The order of the levels of the Haken exciton potential

In the continuum in three dimensions, H = −½∇² + V(r) in atomic units, with V(r) = −(1 + 2(e^(−2r) + e^(−4r)))/r. A level's label starts with its number of radial nodes plus ℓ + 1. In what order do the lowest levels come, and how short a proof does each step have?

Bounds are rounded outwards (lower ones down, upper ones up), and each staircase's heights away from the curve that it bounds, sometimes with an extra margin. Gaps between levels come from the printed numbers.

At a fixed energy ε, w = √r times the radial function obeys w″ = Qw in the variable ln r, with Q = (ℓ + ½)² + 2r²(V − ε). By Sturm's theorem its zeros count the sector's levels below ε, and raising Q can only remove zeros. So a staircase above Q can prove that one level is below ε, and a staircase below Q that the next is above. The table lists consecutive levels from a validated integration, with the running number of states, not counting spin. It then gives the gap to the next level, between the middles of their intervals and relative to the lower one's binding energy, a separating ε, and the fewest steps found for the two staircases, with at most 60 each and round radii.

level | E between | states | gap | ε | steps
1s | −4.758 and −4.757 | 1 | 94% | −0.9 | 5 + 4
2s | −0.2673 and −0.2672 | 2 | 49% | −0.18 | 10 + 3
2p | −0.1364 and −0.1363 | 5 | 35% | −0.12 | 13 + 11
3s | −0.08836 and −0.08835 | 6 | 33% | −0.07 | 17 + 11
3p | −0.05921 and −0.05920 | 9 | 6.1% | −0.057 | 58 + 31
3d | −0.05562 and −0.05561 | 14 | 21% | −0.052 | 15 + 21
4s | −0.04374 and −0.04373 | 15 | 25% | −0.038 | 30 + 16
4p | −0.03282 and −0.03281 | 18 | 4.7% | – | none found
4d | −0.03129 and −0.03128 | 23 | – | – | –

Two of these pairs of staircases are written out below. On a step of height ±k², let a be k times its length in ln r. Then y = w′/w becomes k(y + k tanh a)/(k + y tanh a) for +k², and k(y − k tan a)/(k + y tan a) for −k². A finite first step starts w at y = k, and the last step adds a zero if it's entered with y < −k. A wall is an infinitely high step, which starts w at zero or ends the count. Each row gives the radius where a step ends, its height (proved in interval arithmetic), a, the new y and the zeros so far. The proof itself uses unrounded a and y.

For 2p < −0.12, Q = 2.25 − 2r + 0.24r² − 4r e^(−2r) − 4r e^(−4r), and a staircase above Q must give at least one zero:
r | height | a | y | zeros
0.31 | 2.26 | – | 1.503 | 0
0.65 | 0.63 | 0.5877 | 0.9611 | 0
1.1 | 0.15 | 0.2038 | 0.6932 | 0
1.55 | −0.2 | 0.1534 | 0.5034 | 0
2 | −0.56 | 0.1907 | 0.3177 | 0
2.45 | −0.93 | 0.1957 | 0.1187 | 0
3.1 | −1.28 | 0.2662 | −0.1845 | 0
5.2 | −1.66 | 0.6664 | −1.350 | 0
6.3 | −0.82 | 0.1738 | −2.043 | 0
7.7 | 1.08 | 0.2085 | −3.071 | 0
9.7 | 5.44 | 0.5386 | −5.462 | 0
14.5 | 23.72 | 1.958 | 10.06 | 1
∞ | wall | – | – | 1

For 3s > −0.12, Q = 0.25 − 2r + 0.24r² − 4r e^(−2r) − 4r e^(−4r), and a staircase below Q must give at most two zeros:
r | height | a | y | zeros
0.0155 | 0.1 | – | 0.3162 | 0
0.037 | −0.09 | 0.2610 | 0.1842 | 0
0.069 | −0.34 | 0.3634 | −0.03349 | 0
0.125 | −0.69 | 0.4936 | −0.4910 | 0
0.23 | −1.15 | 0.6539 | −2.023 | 0
1.05 | −2.17 | 2.237 | −0.05391 | 1
1.65 | −2.65 | 0.7358 | −1.575 | 1
6.7 | −3.93 | 2.778 | −0.6302 | 2
8.8 | −2.38 | 0.4206 | −1.616 | 2
11.5 | 1.23 | 0.2968 | −2.234 | 2
∞ | 8.98 | – | k ≈ 2.997 | 2

For 3s < −0.07, Q = 0.25 − 2r + 0.14r² − 4r e^(−2r) − 4r e^(−4r), and a staircase above Q must give at least three zeros:
r | height | a | y | zeros
0.0245 | 0.26 | – | 0.5099 | 0
0.056 | 0.02 | 0.1169 | 0.3708 | 0
0.09 | −0.24 | 0.2324 | 0.2161 | 0
0.14 | −0.48 | 0.3061 | −0.002609 | 0
0.195 | −0.77 | 0.2908 | −0.2654 | 0
0.29 | −1.02 | 0.4008 | −0.7803 | 0
0.97 | −1.33 | 1.392 | 2.607 | 1
1.45 | −2.19 | 0.5949 | 0.7323 | 1
1.9 | −2.69 | 0.4433 | −0.03835 | 1
2.45 | −3.21 | 0.4555 | −0.9257 | 1
5.1 | −3.88 | 1.444 | 6.093 | 2
9.2 | −6.3 | 1.481 | −0.7785 | 2
11 | −4.8 | 0.3915 | −1.972 | 2
13 | −2.08 | 0.2409 | −3.504 | 2
16 | 4.1 | 0.4204 | −8.637 | 2
24 | 32.9 | 2.326 | 6.306 | 3
∞ | wall | – | – | 3

For 3p > −0.07, Q = 2.25 − 2r + 0.14r² − 4r e^(−2r) − 4r e^(−4r), and a staircase below Q must give at most one zero:
r | height | a | y | zeros
0.4 | 0.43 | – | 0.6557 | 0
0.91 | −0.14 | 0.3076 | 0.3449 | 0
1.4 | −0.64 | 0.3446 | 0.05000 | 0
1.9 | −1.22 | 0.3373 | −0.3321 | 0
2.5 | −1.95 | 0.3832 | −0.9900 | 0
3.4 | −2.95 | 0.5281 | −3.001 | 0
10.5 | −4.9 | 2.496 | −0.6600 | 1
13 | −3.32 | 0.3892 | −1.653 | 1
16 | −0.1 | 0.06566 | −2.550 | 1
23 | 6.08 | 0.8948 | −3.014 | 1
∞ | 30.3 | – | k ≈ 5.505 | 1